Enclosing the natural occupation numbers of NH₂CHCHCHCHNH₂

C₄H₈N₂ is the planar all-trans zigzag NH₂–CH–CH–CH–CH–NH₂, numbered 1 to 6 in that order. Its chain bonds lie in the yz plane at ±30° to +y, with the even atoms towards +z, and all its angles are 120°. Its bonds, and their symmetric copies, are N1–C2 = 1.39, C2–C3 = 1.36, C3–C4 = 1.46, N–H = 1.01 and C–H = 1.09 Å. Ĥ is the Coulomb Hamiltonian of 8 π electrons (38 more are frozen) in 6 orbitals: π₁² π₂² π₃² π₄² of Hartree–Fock (RHF) in cc-pVDZ, and the 2 virtual π combinations closest to the STO-3G space. Its rounded integrals define a finite-basis problem, not the continuum one. Energies are in mEh, with totals counted from E(RHF) = −264.989 Eh. The Fock levels are π₁ −489 (23% each on N1 and N6), π₂ −468 (34% each on N1 and N6), π₃ −351 (26% each on C3 and C4), π₄ −220, π₅ 270 (32% each on C2 and C5) and π₆ 415 (30% each on C3 and C4). Percentages are uncertified weights of orbitals on atoms and, below, of vectors in excitations i → a of the RHF determinant (only the largest are listed).

ψ is the lowest of 57 ¹Ag states (in C₂h), and n₁ ≥ … ≥ n₆ are the eigenvalues of its spin-summed one-electron density matrix. Given sharp floors L under its energy and β under the next level, bound them from the energies E and occupations of trial states φ: Ritz vectors in the Hartree–Fock determinant's Krylov spaces. Bounds are rounded outwards. Widths are taken from the printed bounds; other table entries, intermediate steps and diagnostics use unrounded values.

As an exception, sums of occupations come from their rounded bounds. The margin (±) from Weyl's inequality is rounded up.

The second ¹Ag level (24% π₄ → π₆), rounded down, is β = 277. A verified Cholesky factorization of Ĥ − β plus a rank-one term proves that only ψ lies below it (this step needs the whole matrix, and is not timed below). A converged Temple bound gives L ≈ −47.93246. By Eckart, the angle between φ and ψ has sin²θ ≤ (E − L)/(β − L). Half of any orbital's occupation is a probability, sin²α, and no measurement separates two states by more than their angle, so α moves by at most θ. By min–max this holds for each n_k.

Krylov 2 lies 5.1496 above L, so θ ≤ arcsin √(5.1496/324.932) ≈ 0.1263. Its n₅ = 0.0507 has α = 0.1599, so ψ's lies between 2 sin²(0.1599 − θ) and 2 sin²(0.1599 + θ), in [0.002, 0.160]. Its n₄ = 1.9506 has α = 1.4129, so ψ's lies between 2 sin²(1.4129 − θ) and 2 sin²(1.4129 + θ), in [1.842, 1.999]. Weyl's inequality with the trace distance gives only n₅ = 0.0507 ± 0.252, which does not even prove it positive. The last column divides by the uncertified true n₅ = 0.0819.
φ | dimension | ms to find φ | E − L | θ ≤ | true θ (uncertified) | n₄ of φ | of ψ | n₅ of φ | of ψ | width/n₅
RHF | 1 | <0.1 | 47.9 | 0.395 | 0.26 | 2 | [1.704, 2] | 0 | [0, 0.296] | 3.6
Krylov 2 | 2 | 0.4 | 5.15 | 0.127 | 0.084 | 1.9506 | [1.842, 1.999] | 0.0507 | [0.002, 0.160] | 1.9
Krylov 4 | 4 | 0.7 | 0.266 | 0.0287 | 0.021 | 1.9204 | [1.896, 1.942] | 0.0763 | [0.055, 0.100] | 0.55
Krylov 6 | 6 | 0.9 | 0.0216 | 0.00816 | 0.0065 | 1.9170 | [1.910, 1.924] | 0.0811 | [0.074, 0.088] | 0.17
Krylov 8 | 8 | 1 | 0.00182 | 0.00237 | 0.0019 | 1.9169 | [1.9149, 1.9188] | 0.0817 | [0.0798, 0.0836] | 0.046

With Krylov 8's θ ≤ 0.00237:
occupation | φ's natural orbital | in φ | α | in ψ
n₁ | 89% π₂ | 1.9989 | 1.5471 | [1.99864, 1.99909]
n₂ | 63% π₁ | 1.9984 | 1.5426 | [1.99813, 1.99867]
n₃ | 63% π₃ | 1.9542 | 1.4189 | [1.9527, 1.9556]
n₄ | 89% π₄ | 1.9169 | 1.3655 | [1.9149, 1.9188]
n₅ | 100% π₅ | 0.0817 | 0.2035 | [0.0798, 0.0836]
n₆ | 100% π₆ | 0.0499 | 0.1587 | [0.0484, 0.0515]

The weak occupations, from n₅ on, add up to [0.1282, 0.1351], while 8 less the others gives [0.1278, 0.1357]. Between 0.02 and 1.98, a common rule for choosing active orbitals, lie n₃ to n₆, and provably no others. Lowering L by 0.1 would widen n₅ to [0.068, 0.097], by 1 to [0.043, 0.132] and by 10 to [0.001, 0.272].

Varying N1–C2, with new orbitals, Krylov 8 gives:
N1–C2 | E − L | β − L | θ ≤ | n₄ of φ | of ψ | n₅ of φ | of ψ
1.20 Å | 0.00134 | 346 | 0.00197 | 1.9349 (π₄) | [1.9335, 1.9364] | 0.0624 (π₅) | [0.0609, 0.0638]
1.39 Å | 0.00182 | 325 | 0.00237 | 1.9169 (π₄) | [1.9149, 1.9188] | 0.0817 (π₅) | [0.0798, 0.0836]
1.50 Å | 0.00187 | 320 | 0.00242 | 1.9104 (π₄) | [1.9083, 1.9124] | 0.0892 (π₅) | [0.0872, 0.0913]
1.70 Å | 0.00168 | 317 | 0.00231 | 1.9032 (π₄) | [1.9012, 1.9053] | 0.0980 (π₅) | [0.0960, 0.1001]

So n₅ rises at each step from 1.20 Å to 1.70 Å.